Twelve strictly correlated electrons in a three-dimensional harmonic dot

In continuous three-dimensional space, twelve electrons have the angle-averaged density ρ of oscillator orbitals of unit length. By radial nodes and angular momentum, the occupations are 1 in (0, 0), 3 in (0, 1), 5 in (0, 2), 1 in (1, 0) and 2 in (0, 3). Pairs at distance d repel with w = 1/d. V is the least mean repulsion of any plan, a joint distribution of the 12 positions with density ρ.

Bounds on V are rounded outwards (lower ones down, upper ones up), and percentages come from the printed numbers unless stated otherwise.

A first bound uses only ∫r²ρ = 1·1.5 + 3·2.5 + 5·3.5 + 1·3.5 + 2·4.5 = 39. As Σ_{i<j} d² = 12Σ|r_i|² − |Σr_i|², the mean d² of the 66 pairs is at most (2/11)·39 ≈ 7.09, and since w is falling and convex in d², V is at least 66 times w at that d²: V ≥ 24.7.

Upper bounds. The mean number N(r) within r is 1, 2, … at r = 0.888, 1.14, 1.31, 1.46, 1.59, 1.71, 1.83, 1.96, 2.10, 2.27, 2.51. Cut ρ into 2400 thin shells of equal weight, deal them into 200 equally likely configurations, optimize each one's angles and rotate it at random. Placing electrons at N(r) = t, 1 + t, 2 + t, … for 0 < t < 1 gives V ≤ 28.5609, the zigzag t, 2 − t, 2 + t, 4 − t, 4 + t, … gives 28.5222, and annealing the deal gives 28.5093 (9 s).

Lower bounds. Suppose w ≥ g = u(r) + u(r′) + Σ_{l≤L} K_l(r, r′) P_l(cos θ) at all radii and mutual angles θ, where each kernel K_l is positive semidefinite. Summed over all pairs and self-pairs, its term is a sum of squared multipole moments, which average at least those of ρ (zero for l > 0). So V ≥ 11∫ρu + ½∬ρρK₀ − ½Σ∫ρK_l(r, r). A semidefinite program finds g in 20 radial splines, and interval arithmetic checks it everywhere, lowering it slightly where needed. Gaps to the best plan are relative to its repulsion:
L | unknowns | V ≥ | gap | time | g at r = r′ = 1.7
0 | 210 | 20.4923 | 28% | 4 s | 0.294
1 | 420 | 26.7865 | 6.0% | 10 s | 0.415 + 0.181 cos θ
2 | 630 | 28.0220 | 1.7% | 10 s | 0.452 + 0.236 cos θ + 0.078 P₂
3 | 840 | 28.4466 | 0.22% | 12 s | 0.477 + 0.281 cos θ + 0.131 P₂ + 0.043 P₃
4 | 1050 | 28.4800 | 0.10% | 14 s | 0.485 + 0.298 cos θ + 0.153 P₂ + 0.060 P₃ + 0.014 P₄
6 | 1470 | 28.4801 | 0.10% | 17 s | 0.486 + 0.299 cos θ + 0.155 P₂ + 0.061 P₃ + 0.014 P₄
Terms of g under 0.0005 in size are left out.

So 28.4801 ≤ V ≤ 28.5093. What follows is uncertified. In the best plan, multipole fluctuations account for 5% of the unrounded gap (l = 1), 9% (l = 2), 5% (l = 3) and 8% (l = 4). The rest is any other l, w − g on the plan's pairs, and discretization.

The bound's derivative approximates the Kantorovich potential v = δV/δρ; a trap −v would balance the repulsion. The last three columns are averages over the best plan, for an electron at r and for the count within r:
r | N(r) | ρ | v − v(2.9) | r² × outward force | distance to nearest neighbour | count's variance
0.49 | 0.20 | 0.37 | 3.13 | 0.16 | 1.5 | 0.16
0.74 | 0.61 | 0.32 | 2.92 | 0.55 | 1.5 | 0.24
1.1 | 1.81 | 0.31 | 2.49 | 1.67 | 1.6 | 0.36
1.3 | 2.91 | 0.30 | 2.20 | 2.55 | 1.6 | 1.10
1.5 | 4.31 | 0.27 | 1.89 | 3.54 | 1.6 | 0.22
1.6 | 5.10 | 0.25 | 1.74 | 4.02 | 1.6 | 0.81
1.8 | 6.75 | 0.20 | 1.43 | 4.94 | 1.7 | 0.79
1.9 | 7.56 | 0.17 | 1.27 | 5.39 | 1.8 | 0.68
2.1 | 9.02 | 0.12 | 0.980 | 6.31 | 1.7 | 1.46
2.3 | 10.17 | 0.073 | 0.705 | 7.06 | 1.8 | 0.96
2.7 | 11.47 | 0.021 | 0.215 | 8.16 | 2.0 | 0.25
2.9 | 11.76 | 0.0094 | 0 | 8.69 | 2.2 | 0.18

How closely the rounded series for g follow w at r = r′ = 1.7 (rounded and not yet lowered, they can slightly exceed it):
θ | w | L = 1 | L = 2 | L = 4 | L = 6
15° | 2.253 | 0.590 | 0.750 | 0.968 | 0.973
30° | 1.136 | 0.572 | 0.705 | 0.859 | 0.862
45° | 0.769 | 0.543 | 0.638 | 0.718 | 0.720
60° | 0.588 | 0.506 | 0.560 | 0.585 | 0.585
75° | 0.483 | 0.462 | 0.482 | 0.482 | 0.482
90° | 0.416 | 0.415 | 0.413 | 0.414 | 0.414
105° | 0.371 | 0.368 | 0.360 | 0.369 | 0.370
120° | 0.340 | 0.325 | 0.324 | 0.339 | 0.340
150° | 0.304 | 0.258 | 0.296 | 0.303 | 0.304
180° | 0.294 | 0.234 | 0.294 | 0.294 | 0.295

Each program's dual is a relaxed pair distribution. In any plan 12 + 2⟨Σ_{i<j} P_l(cos θ)⟩ is a mean square, but these distributions need to keep it nonnegative only for l ≤ L:
l | L = 1 | L = 2 | L = 4 | L = 6 | plan
1 | 0.2 | 0.1 | 0.03 | 0.03 | 0.1
2 | −50 | 1.0 | 1.4 | 1.4 | 1.5
3 | 29 | −41 | 0.8 | 0.8 | 0.7
4 | 53 | 63 | 1.0 | 1.0 | 1.8
5 | −7 | 2.6 | 22 | 22 | 24
6 | −16 | 35 | 30 | 30 | 20

Some of the plan's configurations, as radii and angles from the outermost, with their repulsion before rounding:
3.1 at 0°, 2.1 at 175°, 2.0 at 77°, 1.9 at 111°, 1.9 at 95°, 1.9 at 95°, 1.6 at 119°, 1.6 at 120°, 1.4 at 49°, 1.3 at 48°, 1.3 at 48°, 0.39 at 155°: repulsion 28.6
2.7 at 0°, 2.7 at 85°, 2.1 at 177°, 2.0 at 111°, 2.0 at 112°, 1.6 at 63°, 1.6 at 63°, 1.5 at 115°, 1.4 at 57°, 1.4 at 116°, 1.0 at 44°, 0.57 at 141°: repulsion 28.5
2.8 at 0°, 2.3 at 116°, 2.1 at 77°, 2.1 at 146°, 2.0 at 134°, 1.9 at 73°, 1.5 at 56°, 1.5 at 86°, 1.5 at 74°, 1.3 at 120°, 0.88 at 26°, 0.69 at 146°: repulsion 28.6
2.6 at 0°, 2.5 at 86°, 2.2 at 174°, 2.2 at 100°, 1.8 at 69°, 1.8 at 113°, 1.7 at 111°, 1.5 at 64°, 1.2 at 49°, 1.2 at 128°, 1.1 at 48°, 0.78 at 130°: repulsion 28.4
2.7 at 0°, 2.4 at 114°, 2.1 at 149°, 2.1 at 78°, 1.9 at 131°, 1.9 at 72°, 1.5 at 57°, 1.5 at 88°, 1.4 at 71°, 1.3 at 121°, 0.86 at 27°, 0.74 at 143°: repulsion 28.5